Testing a trial state with one node for a linear rotor in an axial field

A linear rotor has H = L² + V with V = cos²θ, in units of its rotational constant. E₀ < E₁ < … are its levels among functions of θ alone. Here ∇²ψ = ψ″ + ψ′ cot θ, with weight sin θ. With c = cos θ ∈ [−1, 1], V = c². The state ψ = 1/3 + c has as many nodes as the eigenfunction of E₁, and mean energy C. Prove or refute the claim E₁ ≤ C.

Bounds are rounded outwards (lower ones down, upper ones up), and C is rounded towards E₁. Gaps and percentages come from the rounded numbers as printed.

The variational principle covers the trial state only if it is orthogonal to the exact lowest state. Here ψ′ = −sin θ. Averaging over the normalized measure, ⟨cⁿ⁺²⟩/⟨cⁿ⟩ = (n + 1)/(n + 3) and odd moments vanish, so ⟨c²⟩ = 1/3 and ⟨c⁴⟩ = 1/5. Then
  norm = ⟨c² + 2c/3 + 1/9⟩ = 1/3 + 1/9 = 4/9
  kinetic = ⟨−c² + 1⟩ = −1/3 + 1 = 2/3
  potential = ⟨c⁴ + 2c³/3 + c²/9⟩ = 1/5 + 1/27 = 32/135
so C = (2/3 + 32/135)/(4/9) = 61/30 < 2.0334.

Let ξ = P exp(−∫W dθ) have one node in 0 < θ < π. States that vanish at ξ's node form a subspace of codimension one, on which Barta's argument works on each side, so E₁ ≥ inf U with U = Hξ/ξ = V + div W − W² + (2WP′ − ∇²P)/P and div W = W′ + W cot θ. W is chosen to cancel the pole, and primes mean d/dθ. Take P = c and W = −(c/5) sin θ. Then
  2WP′ − ∇²P = 12c/5 − 2c³/5 = (12/5 − 2c²/5)c
  V + div W − W² = c⁴/25 + 9c²/25 + 1/5
  U = c⁴/25 − c²/25 + 13/5
  U − 259/100 = c⁴/25 − c²/25 + 1/100 = (1/25)(c² − 1/2)² ≥ 0
so E₁ ≥ 259/100 = 2.59. That exceeds C, so the claim is false.

A second Ritz value is always an upper bound. Take φ = 1 and the orthogonal χ = c. Matrix elements are taken as (g, Hh) = ∫(g′h′ + Vgh). Averaging over the normalized measure, ⟨cⁿ⁺²⟩/⟨cⁿ⟩ = (n + 1)/(n + 3) and odd moments vanish, so ⟨c²⟩ = 1/3 and ⟨c⁴⟩ = 1/5. Then
  (φ, Hφ) = ⟨c²⟩ = 1/3
  (φ, Hχ) = ⟨c³⟩ = 0
  (χ, Hχ) = ⟨c⁴ − c² + 1⟩ = 1/5 − 1/3 + 1 = 13/15
  ‖χ‖² = ⟨c²⟩ = 1/3
The Ritz values solve (E − 1/3)(E − 13/5) = 0, so E₀ ≤ 1/3 < 0.3334 and E₁ ≤ 13/5 = 2.6.

So 2.5900 ≤ E₁ ≤ 2.6000, a gap of 0.44% of the spacing E₁ − E₀ (2.27). Numerically (uncertified) E₁ ≈ 2.59308. On the same scale the lower bound misses it by 0.14%, and the upper by 0.30%.